Gap of an XYZ ferromagnet at its factorizing field on the stack of honeycomb layers

Spins ½ sit on the stack of honeycomb layers (each site has 3 in-plane bonds and 2 interlayer bonds). H sums a term h over the bonds: P + 2Q, where P projects on |↑↑⟩ − 2|↓↓⟩ and Q on the singlet. Bound the least nonzero level Δ in the limit of large tori.

All bounds are rounded outwards (lower ones down, upper ones up). The percentage width comes from the printed bounds.

In Pauli matrices, h = 3/4 − (7/10)XX′ − (3/10)YY′ − (1/4)ZZ′ − (3/20)(Z + Z′). The two uniform products of |↑⟩ ± (√2/2)|↓⟩ have zero energy, and overlap by 1/3 per site.

Upper bounds. Call one ground state's spin 0 and the orthogonal spin 1. Then h gives 01 the energy 7/5 and 11 the energy 1/5, with amplitude −3/5 for 01 ↔ 10 and −√2/5 for 01 ↔ 11. Waves of a few flips become orthogonal to both ground states on large tori. One flip spread evenly over all sites costs 5 × 4/5 = 4. The normalized uniform waves of one flip, two on in-plane bonds and two on interlayer bonds have the matrix [[4,−2√3/5,−2√2/5], [−2√3/5,57/5,0], [−2√2/5,0,57/5]], whose lowest level gives Δ ≤ 3.90. Bloch waves of all configurations within 1, 2 moves of one flip (7, 41 per cell, 0.04 s) give 3.90, 3.88, and 97.9% of the best one's weight is on single flips. Allowing up to 4 moves gains nothing in the first 3 digits.

Lower bounds come from H² ≥ γH. In H², products of disjoint bonds are ≥ 0, and adjacent ones obey {h,h′} ≥ −c(h + h′), with c set by the worse parity sector of three spins:
on ↓↑↑, ↑↓↑, ↑↑↓, ↓↓↓: h + h′ = [[6,−5,0,−2], [−5,10,−5,0], [0,−5,6,−2], [−2,0,−2,8]]/5, {h,h′} = [[10,−30,29,−18], [−30,50,−30,20], [29,−30,10,−18], [−18,20,−18,32]]/25, c = 19/30
Also h ≤ h² ≤ 2h. So each bond is left with γ = 1 − 8 × 19/30 ≈ −4.1, which proves nothing.

Knabe's argument squares the star of bonds at each site, which counts each adjacent pair once and each h² twice. The star of 5 has gap ≥ 0.97. Then each bond is left with γ = 0.97 + 0.97 − 2 ≈ −0.060, which proves nothing.
The squares of bonds have gap ≥ 1.238 (a root of 25x³ − 275x² + 832x − 656). Square each instead, correct the count of h², and pay c for the adjacent pairs left over. Then the weakest bonds, the in-plane ones, are left with γ = 2 × 1.238 − 2 − 4 × 19/30 ≈ −2.1, which proves nothing.

A semidefinite program instead splits H² − γH, sharing out its nearby products and each P and Q among clusters so that every cluster's operator is ≥ 0:
clusters added | shapes so far | unknown weights | Δ ≥ | seconds
three connected sites | 3 | 8 | fails (≈ −3.2) | 0.02
a site with its neighbours and all their mutual bonds | 4 | 15 | 0.750 | 0.06
loops of 4 and 6 sites | 6 | 27 | 1.64 | 0.1
all connected sets of 4 | 16 | 90 | 1.64 | 0.2
all connected sets of 5 | 46 | 449 | 2.27 | 1
two loops with a common bond, up to 7 sites | 48 | 477 | 2.86 | 1
Without the products of disjoint bonds, the last row would give 0.750.

So 2.86 ≤ Δ ≤ 3.88, a width of 26% of the upper bound.